Bounds on ground-state correlations in the extended Hubbard model on the orthogonal-dimer chain at n = 1

Spin-½ electrons move on an infinite one-dimensional lattice with sites A, B, C and D in each cell. Each cell's bonds, with the far end's cell offset in brackets, are of three types:
  α (sides): A–B, A–C, B–D, C–D
  β (dimers): B–C
  γ (dimers): D–A(1)
Each site has three bonds.

  H = Σ_bonds [−t T_ij + V q_i q_j] + Σ_sites (U/2) q_i²,

with T_ij = Σ_σ (c†_iσ c_jσ + h.c.) and q_i = n_i − 1. Here t = 1, V = 0.5 and U = 2. There is n = 1 electron per site, and e is the ground-state energy per site. What can be proved about ⟨q(B0)²⟩ and ⟨q(A0) q(B0)⟩ and about other local means, in any ground state averaged over the translations and point symmetries of H? Sites are named by position, so B1 is site B of cell 1.

Bounds and proved ranges are rounded outwards (lower ends down, upper ends up). Percentages and ratios come from the printed numbers.

Averaging also over spin rotations changes none of the means bounded here. The state's expectation values (moments) have the given density, and obey four more kinds of constraint. Minimizing and maximizing a mean over all symmetric moments that do so is a semidefinite program, whose dual certifies the range.

Positivity: ⟨O†O⟩ ≥ 0 for every O on one bond, and for all linear combinations of the following. Operators are taken from windows: those of radius 0 to 2, counted in bonds, around the sites A0 B0 hold 2, 5 and 8 sites. The largest supplies c_i; b_i. That of radius 1 supplies S_i; {n_i, n_i²}; c_i c_i; c†_i c_j; c_i c_j; q_i c_j; S_i c_j; c†_i c_j c_j; S_i S_j; S_i c_l. Here a pair i, j is a bond; l is two bonds from i; b_iσ = (2n_i,−σ − 1)c_iσ; S is the spin. Adjoints and all spin components are included. Positivity is also imposed for all O on the sites B0 C0 D0 A1. These involve 810 moments and give e ≥ −1.0768.

Energy: a ground state lies below every trial state. Uncorrelated sites, filled at random so as to minimize just the on-site terms, have energy 0. A Hartree–Fock state (local spins up to 0.08, hardly any net spin) gives e ≤ −0.9840. Matrix-product states of bond dimension 16, 40 and 100 give e ≤ −1.0133, −1.0249 and −1.0254. So the moments' energy is held below −1.0254.

Stationarity: ⟨[H, O]⟩ = 0 for every number-conserving O. A search among O of low degree gave 16 independent equations with no new moments, raising the bound to −1.0764. Examples follow. We write P_ij = c†_i↑ c†_i↓ c_j↓ c_j↑ + h.c., X_ij = Σ_σ (c†_iσ c_jσ + h.c.)(n_i,−σ − ½), Y_ij = Σ_σ (c†_iσ c_jσ + h.c.)(n_i,−σ − n_j,−σ)², S_ij = ½ c†_i σ c_j + h.c. (σ being the Pauli matrices) and R_kij = c†_k↑ c†_k↓ (c_i↓ c_j↑ + c_j↓ c_i↑) + h.c.
O = Σ_σ (n_i,−σ − ½) c†_iσ c_jσ − h.c., with i = C0, j = B0, gives after merging equivalent terms
  −1 + 2⟨q(B0)²⟩ + 2⟨X(B0,A0)⟩ − ⟨q(B0) q(C0)⟩ + 4⟨S(B0)·S(C0)⟩ + 2⟨P(B0,C0)⟩ + 0.75⟨Y(B0,C0)⟩ − ⟨q(B0) T(A0,C0)⟩ + 4⟨S(B0)·S(A0,C0)⟩ + 2⟨R(B0,A0,C0)⟩ = 0.
From the best trial state's unrounded means these terms are about −1.00, 0.82, −0.13, 0.20, −1.30, 0.46, 0.94, 0.33, −0.78 and 0.46, which cancel to two decimals. Without stationarity, the moments found at the lowest and highest ⟨q(B0)²⟩ make it −0.74 and 1.35.
O = Σ_σ c†_iσ c_jσ − h.c., with i = B1, j = A1, gives after merging equivalent terms
  −2⟨q(A1)⟩ + 2⟨q(B1)⟩ − ⟨T(A1,B1)⟩ − 1.5⟨X(A1,B1)⟩ + 1.5⟨X(B1,A1)⟩ − ⟨T(A1,D1)⟩ + ⟨T(B1,C1)⟩ + ⟨T(D0,B1)⟩ + 0.5⟨q(A1) T(B1,D1)⟩ − 0.5⟨q(D0) T(A1,B1)⟩ = 0.
From the best trial state's unrounded means these terms are about −0.3575, −0.3575, −0.6087, −0.1497, −0.0977, 0.4032, 1.5536, −0.3680, 0.0865 and −0.1043, with sum −0.0001. Without stationarity, the moments found at the lowest and highest ⟨q(B0)²⟩ make it 0.04 and −0.21.

Stability: the state is a ground state of H − μN for some chemical potential μ, so ⟨O†[H − μN, O]⟩ ≥ 0. This is imposed for linear combinations of one-site operators from the window of radius 1. Since μ is unknown, they have to conserve N. For Hermitian O it is the sum rule ⟨[O, [H, O]]⟩ ≥ 0:
  O = q(B0) gives 2⟨T(A0,B0)⟩ + ⟨T(B0,C0)⟩ ≥ 0.

The table has the proved ranges as constraints are added, and then as some are weakened again.
constraints | ⟨q(B0)²⟩ | ⟨q(A0) q(B0)⟩ | seconds
single bonds and energy | 0.022 to 0.965 | −0.954 to 0.441 | 0.1
positivity and energy | 0.238 to 0.587 | −0.235 to −0.028 | 7
+ stationarity | 0.292 to 0.522 | −0.194 to −0.042 | 8
+ stability | 0.292 to 0.522 | −0.194 to −0.042 | 8
all four, with the mean-field ceiling −0.9840 | 0.254 to 0.569 | −0.229 to −0.014 | 7
no energy ceiling | 0.000 to 1.000 | −0.640 to 1.000 | 6
no energy ceiling and no stability | 0.000 to 1.000 | −0.684 to 1.000 | 6
For ⟨q(B0)²⟩, stationarity narrows the range by 34%. With no ceiling it is 4.3 times as wide. For ⟨q(A0) q(B0)⟩, stationarity narrows the range by 27%. With no ceiling it is 11 times as wide.

With all constraints, the proved ranges are these, beside uncertified values.
mean | bonds apart | proved range | best trial state | mean field
⟨q(A0)⟩ | 0 | −0.059 to 0.272 | 0.179 | 0.187
⟨q(B0)⟩ | 0 | −0.272 to 0.059 | −0.179 | −0.187
⟨q(B0)²⟩ | 0 | 0.292 to 0.522 | 0.412 | 0.504
⟨q(A0)²⟩ | 0 | 0.332 to 0.521 | 0.416 | 0.517
⟨T(A0,B0)⟩ | 1 | 0.537 to 0.932 | 0.609 | 0.673
⟨T(D0,A1)⟩ | 1 | 0.780 to 1.597 | 1.413 | 1.386
⟨T(B0,C0)⟩ | 1 | 0.316 to 1.628 | 1.554 | 1.493
⟨S(B0)·S(C0)⟩ | 1 | −0.369 to 0.087 | −0.325 | −0.216
⟨S(A0)·S(B0)⟩ | 1 | −0.196 to −0.011 | −0.035 | −0.042
⟨S(D0)·S(A1)⟩ | 1 | −0.367 to −0.026 | −0.271 | −0.180
⟨q(A0) q(B0)⟩ | 1 | −0.194 to −0.042 | −0.087 | −0.092
⟨q(D0) q(A1)⟩ | 1 | −0.318 to 0.018 | −0.168 | −0.205
⟨q(B0) q(C0)⟩ | 1 | −0.249 to 0.008 | −0.198 | −0.244
⟨q(D0) q(B1)⟩ | 2 | −0.154 to 0.147 | −0.045 | −0.055
⟨P(D0,A1)⟩ | 1 | −0.006 to 0.276 | 0.187 | 0.240
⟨P(A0,B0)⟩ | 1 | −0.014 to 0.139 | 0.037 | 0.056

The sign of the spin correlation is antiferromagnetic for ⟨S(A0)·S(B0)⟩ and ⟨S(D0)·S(A1)⟩, and left open for ⟨S(B0)·S(C0)⟩. The ranges exclude none of the mean-field values. The energy itself is known to 5.0% of the 1.0254 gained over the uncorrelated sites: −1.0764 ≤ e ≤ −1.0254.